Barta's bound for the XY model on a pair of 6-rings joined through a linking site

For 13 spins 1/2, H = Σ (SᵢˣSⱼˣ + SᵢʸSⱼʸ) over 14 bonds: 1–2, 1–6, 1–13, 2–3, 3–4, 4–5, 5–6, 7–8, 7–12, 7–13, 8–9, 9–10, 10–11, 11–12. Bound the lowest energy E with total Sᶻ = 1/2, and the step from E to the lowest energy with Sᶻ = 3/2.

Bounds are rounded outwards (lower ones down, upper ones up) unless marked “about”, and the stars' minima are rounded down. Errors and the step's range come from the printed bounds.

Rotating the sublattice {1,3,5,7,9,11} by π about z (Marshall) makes every exchange element −1/2, so E ≥ min Hψ/ψ for any ψ > 0 on the 1716 configurations with 6 spins down. If a counts antiparallel bonds, ψ = 1 has Hψ/ψ = −0.5a. As a is at most 14 and averages 14×2×6×7/(13×12) = 98/13, −7 ≤ E ≤ −3.769.

Take ψ = tᵃ with t = 1.2. Exchanging an antiparallel bond's spins adds −½t^(the change in a) to the diagonal energy. The worst configuration at each a:
a | configurations | down spins of the worst | Hψ/ψ
14 | 1 | {1,3,5,7,9,11} | −½(8t⁻² + 6t⁻³) ≥ −4.514
13 | 2 | {2,4,6,7,9,11} | −½(3t⁻¹ + 8t⁻² + 2t⁻³) ≥ −4.607
12 | 25 | {1,3,5,7,8,11} | −½(t² + 1 + 2t⁻¹ + 5t⁻² + 3t⁻³) ≥ −4.658
11 | 42 | {2,4,6,7,8,11} | −½(t² + t + 1 + 3t⁻¹ + 5t⁻²) ≥ −4.807
10 | 176 | {1,2,5,7,8,11} | −½(2t² + 2 + 4t⁻¹ + 2t⁻²) ≥ −4.802
9 | 294 | {2,3,6,7,8,11} | −½(2t² + 2t + 2 + 2t⁻¹ + t⁻²) ≥ −4.821
8 | 316 | {2,3,6,8,9,12} | −½(2t² + 2t + 2 + 2t⁻¹) ≥ −4.474
7 | 384 | {2,3,6,7,8,12} | −½(t³ + 3t² + t + 1 + t⁻¹) ≥ −4.541
6 | 217 | {1,2,6,7,8,12} | −½(4t² + 2t) ≥ −4.080
5 | 190 | {1,2,3,6,8,9} | −½(2t³ + 3t²) ≥ −3.888
4 | 57 | {2,3,4,5,8,9} | −½(2t³ + 2t²) ≥ −3.168
3 | 10 | {1…5,13} | −½(t³ + t + 1) ≥ −1.964
1 | 2 | {1…6} | −½(t³) ≥ −0.864
So E ≥ −4.821. Raising t worsens the row a = 9, and lowering it a = 11. Numerically, those values of a hold 27% and 13% of the true state's weight.

For comparison, a star of d bonds with Sᶻ = m has its lowest level at −Δ/4 − ½√((d+1)²/4 + (Δ² − 1)m²) if |m| ≤ (d − 1)/2, where Δ = 0 is the zz coupling. Its polarized states, at Δd/4, lie higher. H is the sum of the stars of 2 and 3 bonds around {1,3,5,7,9,11}, with the minima −½√(1.5² − 1×0.5²) and −4/4, so E ≥ −4×0.708 − 2×1 = −4.832.

The eigenvector certifies −4.38588 ≤ E ≤ −4.38587. Barta's and Rayleigh's bounds, each optimized, with parameters counted after symmetry and errors relative to that upper end:
  tᵃ (1 parameter): −4.814 (9.8%) and −4.236 (3.4%)
  a factor per bond and site (8 parameters): −4.752 (8.3%) and −4.251 (3.1%)
  + pairs at distance 2 (14 parameters): −4.515 (2.9%) and −4.323 (1.4%)
  + all pairs (22 parameters, 0.1 s): −4.441 (1.3%) and −4.3841 (0.040%)
Rayleigh's best t is about 1.304, and at its unrounded value Barta's bound is about −5.2.

With 5 spins down, such functions give [−4.187, −4.1217]. So by them alone the step lies between −4.187 + 4.3841 = 0.1971 and −4.1217 + 4.441 = 0.3193. That sector's eigenvector certifies [−4.12398, −4.12397], and the two eigenvectors narrow the difference to [0.26189, 0.26191].